Where Temple's bound loses for ¹A′, ³A′ and ³A″ in LiHe₂⁵⁺ (isosceles triangle with apex angle 90°, R = 0.6 bohr)

Two electrons move in the continuum around fixed nuclei: Li and He(2) are each a distance R from He(1), at an angle of 90°, where R = 0.6. In atomic units Ĥ = h₁ + h₂ + 1/r₁₂, with h = −∇²/2 − 3/r_Li − 2/r_He(1) − 2/r_He(2). Energies omit the nuclear repulsion, 4/0.6 + 6/0.6 + 6/0.8485 ≈ 23.738. The point group is Cs, with Li at (0.38, 0, 0), He(1) at (−0.15, −0.27, 0) and He(2) at (−0.42, 0.27, 0). In each of the sectors ¹A′ (totally symmetric), ³A′ and ³A″ (transforming like z), the levels are E₀ ≤ E₁ ≤ …, with each multiplet counted once. How is a trial function's residual spread over kinetic energy, and what does weighting it gain?

Bounds are rounded outwards (lower ones and ρ down, upper ones up), and gaps and percentages come from the printed numbers. Gaps, w and w·m are rounded up, and shares of ‖r‖² down.

Certified lower bounds on the levels of h include −10.957 (1a′), −6.940 (2a′), −5.476 (3a′), −4.809 (1a″), −3.949 (4a′), −2.720 (2a″) and −2.576 (3a″). Their sums bound the levels of Ĥ, as the repulsion is positive. Bazley's projection, 1/r₁₂ ≥ (Q r₁₂ Q)⁻¹ with Q spanned by the pairs of 40 orbitals, restores part of it:

sector | some low configurations without repulsion | Bazley's E₀ ≥ | Bazley's E₁ ≥
¹A′ | (1a′)² −21.914, 1a′ 2a′ −17.897, 1a′ 3a′ −16.433 | −20.170 | −16.247
³A′ | 1a′ 2a′ −17.897, 1a′ 3a′ −16.433, 1a′ 4a′ −14.906 | −16.777 | −15.366
³A″ | 1a′ 1a″ −15.766, 1a′ 2a″ −13.677, 1a′ 3a″ −13.533 | −14.767 | −12.997

For a normalized ψ of K symmetrized correlated Gaussians, λ = ⟨Ĥ⟩ is an upper bound and r = (Ĥ − λ)ψ is the residual. If λ < ρ ≤ E₁, then (Ĥ − E₀)(Ĥ − ρ) ≥ 0, which gives Temple's E₀ ≥ λ − ‖r‖²/(ρ − λ). Even with half its kinetic energy, h is certified to stay above −15.5. So with T the electrons' kinetic energy and any s > 0, Ĥ + c ≥ (T + s)/2 for c = 31 + s/2. Dividing the product by Ĥ + c discounts the residual's short wavelengths, and gives the weighted bound E₀ ≥ λ − μ(ρ + c)/(ρ − λ) for a certified μ ≥ 2⟨r|(T + s)⁻¹|r⟩. Both norms are rounded up far enough to cover the rounding of λ.

Both norms come from m(t) = ⟨r|exp(−tT)|r⟩, in which kinetic energies above about 1/t are damped: ‖r‖² = m(0), and μ must be at least 2∫exp(−st)m(t)dt over t > 0. That integrand is convex, so trapezoids overestimate it, and any μ ≥ Σ w·m will do. The weight w is exp(−st) times the lengths of the intervals beside t, with 2/s for the unbounded one. Each sector's first table has m for several bases, and that sum for the largest, all rounded up. Its second compares some smaller bases' gaps with their error, estimated by the height δ of their λ above the best one.

¹A′ has ρ = −16.247, s = 5 and c = 33.5:

t | m, K = 16 | m, K = 64 | m, K = 256 | w | w·m
0 | 13.7 | 3.75 | 0.562 | 5.00×10⁻⁶ | 2.81×10⁻⁶
5×10⁻⁶ | not computed | not computed | 0.0288 | 2.00×10⁻⁵ | 5.76×10⁻⁷
2×10⁻⁵ | not computed | 0.786 | 0.0120 | 9.50×10⁻⁵ | 1.14×10⁻⁶
0.0001 | not computed | 0.297 | 0.00400 | 0.000480 | 1.92×10⁻⁶
0.0005 | 2.34 | 0.108 | 0.00142 | 0.00190 | 2.70×10⁻⁶
0.002 | 1.09 | 0.0359 | 0.000533 | 0.00941 | 5.02×10⁻⁶
0.01 | 0.340 | 0.00801 | 0.000120 | 0.0457 | 5.49×10⁻⁶
0.05 | 0.0542 | 0.000967 | 1.35×10⁻⁵ | 0.148 | 2.00×10⁻⁶
0.2 | 0.00605 | 8.67×10⁻⁵ | 9.53×10⁻⁷ | 0.203 | 1.94×10⁻⁷

The sum is at most 2.19×10⁻⁵. With μ = 2.19×10⁻⁵ and λ = −20.0581779 the gap is 2.19×10⁻⁵·17.253/3.8111779 ≤ 0.0000992, against Temple's 0.562/3.8111779 ≤ 0.148. So E₀ ∈ [−20.0582771, −20.0581779].

K | λ | δ | ‖r‖² | μ | Temple gap/δ | weighted gap/δ
4 | −19.836 | 0.222 | 40.8 | 0.476 | 51 | 10
8 | −19.985 | 0.0732 | 24.2 | 0.149 | 88 | 9.4
16 | −20.038 | 0.0202 | 13.7 | 0.0465 | 179 | 10
32 | −20.0544 | 0.00378 | 8.09 | 0.00952 | 562 | 11
64 | −20.05767 | 0.000508 | 3.75 | 0.00137 | 1937 | 12

³A′ has ρ = −15.366, s = 5 and c = 33.5:

t | m, K = 16 | m, K = 64 | m, K = 256 | w | w·m
0 | 16.1 | 4.12 | 0.571 | 5.00×10⁻⁶ | 2.86×10⁻⁶
5×10⁻⁶ | not computed | not computed | 0.0328 | 2.00×10⁻⁵ | 6.56×10⁻⁷
2×10⁻⁵ | not computed | 1.16 | 0.0145 | 9.50×10⁻⁵ | 1.38×10⁻⁶
0.0001 | not computed | 0.418 | 0.00541 | 0.000480 | 2.60×10⁻⁶
0.0005 | 4.08 | 0.130 | 0.00215 | 0.00190 | 4.09×10⁻⁶
0.002 | 1.86 | 0.0494 | 0.000944 | 0.00941 | 8.89×10⁻⁶
0.01 | 0.528 | 0.0126 | 0.000244 | 0.0457 | 1.12×10⁻⁵
0.05 | 0.0885 | 0.00175 | 2.84×10⁻⁵ | 0.148 | 4.21×10⁻⁶
0.2 | 0.00816 | 0.000163 | 2.50×10⁻⁶ | 0.203 | 5.08×10⁻⁷

The sum is at most 3.64×10⁻⁵. With μ = 3.64×10⁻⁵ and λ = −16.745673 the gap is 3.64×10⁻⁵·18.134/1.379673 ≤ 0.000479, against Temple's 0.571/1.379673 ≤ 0.414. So E₀ ∈ [−16.746152, −16.745673].

K | λ | δ | ‖r‖² | μ | Temple gap/δ | weighted gap/δ
1 | −15.562 | 1.18 | 48.3 | 1.76 | 209 | 138
2 | −16.073 | 0.673 | 44.5 | 1.01 | 94 | 38
4 | −16.410 | 0.336 | 40.2 | 0.624 | 115 | 32
8 | −16.620 | 0.126 | 27.3 | 0.233 | 173 | 27
16 | −16.711 | 0.0347 | 16.1 | 0.0724 | 345 | 28

³A″ has ρ = −12.997, s = 10 and c = 36:

t | m, K = 16 | m, K = 64 | m, K = 256 | w | w·m
0 | 7.96 | 1.82 | 0.600 | 5.00×10⁻⁶ | 3.00×10⁻⁶
5×10⁻⁶ | not computed | not computed | 0.0434 | 2.00×10⁻⁵ | 8.68×10⁻⁷
2×10⁻⁵ | not computed | 0.364 | 0.0180 | 9.50×10⁻⁵ | 1.71×10⁻⁶
0.0001 | 3.59 | 0.137 | 0.00723 | 0.000480 | 3.48×10⁻⁶
0.0005 | 1.63 | 0.0549 | 0.00310 | 0.00190 | 5.89×10⁻⁶
0.002 | 0.625 | 0.0253 | 0.00144 | 0.00932 | 1.35×10⁻⁵
0.01 | 0.163 | 0.00856 | 0.000451 | 0.0435 | 1.97×10⁻⁵
0.05 | 0.0305 | 0.00137 | 7.18×10⁻⁵ | 0.116 | 8.33×10⁻⁶
0.2 | 0.00354 | 0.000162 | 7.38×10⁻⁶ | 0.0474 | 3.50×10⁻⁷

The sum is at most 5.69×10⁻⁵. With μ = 5.69×10⁻⁵ and λ = −14.744923 the gap is 5.69×10⁻⁵·23.003/1.747923 ≤ 0.000749, against Temple's 0.600/1.747923 ≤ 0.344. So E₀ ∈ [−14.745672, −14.744923].

K | λ | δ | ‖r‖² | μ | Temple gap/δ | weighted gap/δ
2 | −14.359 | 0.386 | 24.9 | 0.551 | 47 | 24
4 | −14.565 | 0.180 | 22.3 | 0.314 | 79 | 26
8 | −14.696 | 0.0489 | 14.5 | 0.0846 | 175 | 23
16 | −14.733 | 0.0119 | 7.96 | 0.0223 | 385 | 25
32 | −14.7426 | 0.00232 | 4.45 | 0.00497 | 1099 | 28

At most 2.72 m(t) of ‖r‖² can lie at kinetic energies T < 1/t, so the rest lies higher. That share is shown for the largest basis, using a lower bound on its ‖r‖². The table also gives the factors by which the error and the two norms fall as K grows, and the enclosure's width relative to the ionization energy (the ion's ground energy, from a separate trial function, less this level's upper bound: −10.950 + 20.058 = 9.108 for ¹A′, −10.950 + 16.745 = 5.795 for ³A′, −10.950 + 14.744 = 3.794 for ³A″).

sector | share of ‖r‖² | K | δ falls by | μ by | ‖r‖² by | width | seconds for the largest basis
¹A′ | 1 − 2.72·0.0288/0.561 ≥ 86% at T > 200000 | 16 → 64 | 40 | 34 | 3.7 | 0.0011% | 48
³A′ | 1 − 2.72·0.0328/0.570 ≥ 84% at T > 200000 | 4 → 16 | 9.7 | 8.6 | 2.5 | 0.0083% | 51
³A″ | 1 − 2.72·0.0434/0.598 ≥ 80% at T > 200000 | 8 → 32 | 21 | 17 | 3.3 | 0.020% | 85